An entropy bound for a polygonal well

A particle in the plane has H = −∇² + N² (ħ²/2m = 1), where N = max[2x − y, 2y − x, y − 2x, −2x, x − y]. Enclose its lowest energy E₀.

Bounds are rounded outwards (lower ones down, upper ones up). Percentage gaps come from the rounded numbers as printed.

Cut the polygon N ≤ 1 into triangles from the origin. The polygon's sides are
  2x − y = 1 from (0, −1) to (1, 1): area 1/2, |∇N|² = 5
  2y − x = 1 from (1, 1) to (−1/3, 1/3): area 1/3, |∇N|² = 5
  y − 2x = 1 from (−1/3, 1/3) to (−1/2, 0): area 1/12, |∇N|² = 5
  −2x = 1 from (−1/2, 0) to (−1/2, −3/2): area 3/8, |∇N|² = 4
  x − y = 1 from (−1/2, −3/2) to (0, −1): area 1/4, |∇N|² = 2
So its area is A = 1/2 + 1/3 + 1/12 + 3/8 + 1/4 = 37/24, and |∇N|² has the mean μ = (5/2 + 5/3 + 5/12 + 3/2 + 1/2)/(37/24) = 158/37.

The logarithmic Sobolev inequality and Gibbs's principle give βE₀ ≥ 2 + ln(πβ/Z) for every β > 0, where Z = ∫exp(−βN²) = A/β. The best β makes the right side 2. The logarithmic Sobolev bound is E₀ ≥ 2√(π/A) = 2√(24π/37) = 4√222·√π/37 > 2.85.

The state exp(−aN²/2) has the energy μa + 1/a. The best width of the trial state gives E₀ ≤ 2√μ = 2√(158/37) = 2√5846/37 < 4.14.

So 2.85 ≤ E₀ ≤ 4.14, a gap of 31% of the upper bound. A grid gives about 3.28 (uncertified).